The form factor and inner probability of a muon around an exponentially smeared nucleus, for l = 1

One particle moves in the 3D continuum with H = −½∇² + V, where V = −1/r + (1/r + 3/4) exp(−3r/2). Its lowest state with angular momentum l = 1 is ψ, with energy E₀. Enclose the form factor F = ⟨sin(qr)/(qr)⟩ at q = 1/4 and the inner probability P that r < 7/2, using trial functions that are r exp(−κr) times a polynomial of n terms. Bounds are rounded outwards. Widths are taken from the printed bounds; other table entries, intermediate steps and diagnostics use unrounded values.

The bound τ is rounded up, except where it multiplies another number. The table's energies E are rounded up too.

The exponential terms are positive, so V ≥ −1/r, and the second l = 1 level is at least that Coulomb problem's, β = −1/18.

Take the radial trial function φ = g = r exp(−3r/8). Averages over the density g²r² are [rᵏ exp(−μr)] = (81/8192)(k + 4)!/(3/4 + μ)^(k + 5). Hφ = hg, with h = −1/(4r) − 9/128 + (1/r + 3/4) exp(−3r/2). So E = [h] = −3/64 − 9/128 + 1/432 + 1/324 = −1159/10368 ≈ −0.11179, and [h²] ≈ 0.0129747, which before rounding leaves the variance σ² ≈ 0.00047850. By Temple and Eckart, φ's angle to ψ has tan θ ≤ τ = σ/(β − E) = 0.021875/0.056231 ≈ 0.390.

Expanding ⟨ψ|A|φ⟩ about either state shows that their means differ by at most τ(Δ + Δ_ψ), where Δ and Δ_ψ are the standard deviations of A in φ and ψ. For A = sin(r/4)/(r/4), φ has ⟨A⟩ = 729/1250 = 0.5832 and ⟨A²⟩ = 915/2197, so Δ = 0.2763. The gap limits ψ's spread: Aψ's excited part has the energy ½⟨A′²⟩, so Δ_ψ² ≤ ⟨A′²⟩/(2(β − E)) ≤ 0.3728², as |A′| ≤ 1/8. So ⟨A⟩ ≤ 0.5832 + 0.3890×(0.2763 + 0.3728) ≈ 0.8357, and likewise ⟨A⟩ ≥ 0.330.

In φ, P = 1 − (395291/32768) exp(−21/8) ≈ 0.1261 = sin²(0.3631). A projector's angle changes by at most θ ≤ 0.3711, so P lies in [0.000, 0.449].

Each row takes the round κ with the least τ, in a range set by a numerical estimate of ⟨r⟩, with round coefficients up to n = 2 and Ritz vectors beyond, all evaluated in exact rationals. The times leave out the search:
n | κ | ms | E | σ | τ | F in φ | in ψ | P in φ | in ψ
1 | 3/8 | 0.7 | −0.111786 | 0.0219 | 0.390 | 0.5832 | [0.330, 0.836] | 0.1261 | [0.000, 0.449]
2 | 3/5 | 1 | −0.114372 | 0.00737 | 0.126 | 0.7080 | [0.637, 0.779] | 0.2052 | [0.114, 0.315]
3 | no smaller τ found | – | – | – | – | – | – | – | –
4 | 5/8 | 3 | −0.114650 | 0.00119 | 0.0202 | 0.6834 | [0.671, 0.696] | 0.1889 | [0.173, 0.205]
6 | 1/2 | 5 | −0.114650 | 0.00112 | 0.0191 | 0.6834 | [0.672, 0.695] | 0.1888 | [0.174, 0.204]
8 | 3/4 | 11 | −0.114651 | 0.000477 | 0.00808 | 0.6834 | [0.6786, 0.6882] | 0.1890 | [0.182, 0.196]
12 | 4/5 | 18 | −0.114651 | 2.93×10⁻⁵ | 0.000496 | 0.68341 | [0.68312, 0.68371] | 0.18899 | [0.18859, 0.18938]

The last intervals are 0.086% and 0.42% of their middles wide. Finite differences (uncertified) give F = 0.6834 and P = 0.1890, and the rest of the spectrum from −0.0523, so β keeps 95% of the gap. The worked φ's true tan θ is 0.21, against 0.39. For F, the true Δ_ψ is 0.220, against the last row's bound of 0.364.